Antiferromagnetic spin-1 bosons on the square tube at filling 1

Each site of the infinite square tube (four legs, joined by a ring of rungs at every step) holds any number of spin-1 bosons, with Cartesian components a, b, c, total number n and total spin S. A site has 2 leg bonds and 2 rung bonds.
H = −Σ_leg K_ij − 2 Σ_rung K_ij + Σ u_i, with K_ij = a_i†a_j + b_i†b_j + c_i†c_j + h.c. and u = 10n(n − 1) + 5(S² − 2n).
Bound e, the lowest energy per site at mean density ⟨n⟩ = 1.

Bounds and percentage ranges are rounded outwards (lower ends down, upper ends up). Gaps and other percentages come from the printed numbers.

Anderson's bound writes H as a sum of overlapping cluster Hamiltonians h, each at least its lowest level. Single bonds need no chemical potential here. Each h conserves N = Σ n, so small N can be diagonalized (levels at or near the minimum are rounded down, to certified floors). For the tail of large N, h is bounded by a sum of one-site floors, since ±K_ij ≤ n_i + n_j, and S² ≥ 0 gives u ≥ −20n + 10n².
A leg bond has h = −K₁₂ + (1/6)(u₁ + u₂). For N = 0…4 the lowest levels are 0, −1, −2.0001, −1.355, −0.97. For whole n the floor is (5/3)n² − (13/3)n ≥ 3n − 8 on each end, so h ≥ 3N − 16, which is at least −1 from N = 5 on.
A rung bond has 2 times the h of a leg bond.
So e ≥ −2.0001 − 4.0002 ≥ −6.001.

Trial states bound e from above. The best Gutzwiller product of one-site states that was found has probabilities P(0), P(1), … ≈ 0.248, 0.509, 0.238, 0.005, <0.001, … with a condensate amplitude of 0.78. From its unrounded amplitudes, on-site energy 0.587 and hopping −3.607 give e ≤ −3.020. Products of clusters of 2 sites, holding 1/2 of the rung bonds, give −3.160. Matrix-product states of bond dimension 2, 4 and 8 give −3.143, −3.327 and −3.387.

In the table, a cluster's bonds first have equal weights within a class, each with its share of its ends. Then each u, n and bond gets its own weight. The chemical potential is optimized for every entry. Sectors up to the listed N are certified one by one, on symmetric states, which hold the lowest level by Perron–Frobenius. Gaps from the reweighted bounds to −3.387 are relative to T = 3.91, the size of the hopping energy in the matrix-product state.
clusters | sites | N ≤ | states in the largest sector | e ≥ (equal) | e ≥ (reweighted) | gap | seconds
bonds | 2, 2 | 11 | 2184 | −6.001 | −6.001 | 67% | 0.4
pairs of adjacent bonds of one class | 3, 3 | 8 | 6582 | −4.502 | −4.501 | 28% | 0.8
4-rings | 4, 4 | 10 | 88368 | −4.466 | −4.431 | 27% | 13

Once averaged over the lattice's symmetries, a state has the same ⟨n⟩, ⟨u⟩ and ⟨K⟩ throughout each class, and reweighting exploits that. The optimum of the equally weighted 4-rings has these uncertified averages:
part | averages | its best share of the class's u or K
α: 4 sites of degree 2 | ⟨n⟩ = 1.00, ⟨u⟩ = 0.339 | 0.67
2 leg bonds α–α | ⟨K⟩ = 1.78 | 1.00
2 rung bonds α–α | ⟨K⟩ = 1.35 | 0.50
β: 4 sites of degree 2 | ⟨n⟩ = 1.00, ⟨u⟩ = 0.382 | 0.33
4 rung bonds β–β | ⟨K⟩ = 1.60 | 0.50
After reweighting, ⟨u⟩ = 0.382 on sites, ⟨K⟩ = 1.60 on leg bonds and ⟨K⟩ = 1.60 on rung bonds. Leaving the weights of n, of u or of the bonds unoptimized gives −4.431, −4.441 or −4.466. With all weights free, also making equivalent sites agree on every P(n) up to n = 4 adds nothing visible. Thus −4.431 ≤ e ≤ −3.387, and the Gutzwiller bound is too high by 9.3% to 37% of T.

With the hopping scaled by s, using reweighted pairs of adjacent bonds of one class:
s | e ≥ | Gutzwiller e ≤
1/4 | −1.050 | −0.650
1/2 | −2.152 | −1.367
3/4 | −3.304 | −2.156
5/4 | −5.737 | −3.958
3/2 | −7.008 | −4.968
2 | −9.634 | −7.171
As e is concave in s, the true hopping energy at s = 1 is at least (−9.634 + 3.387)/1 = −6.247 and at most (−3.387 + 1.05)/0.75 = −3.116.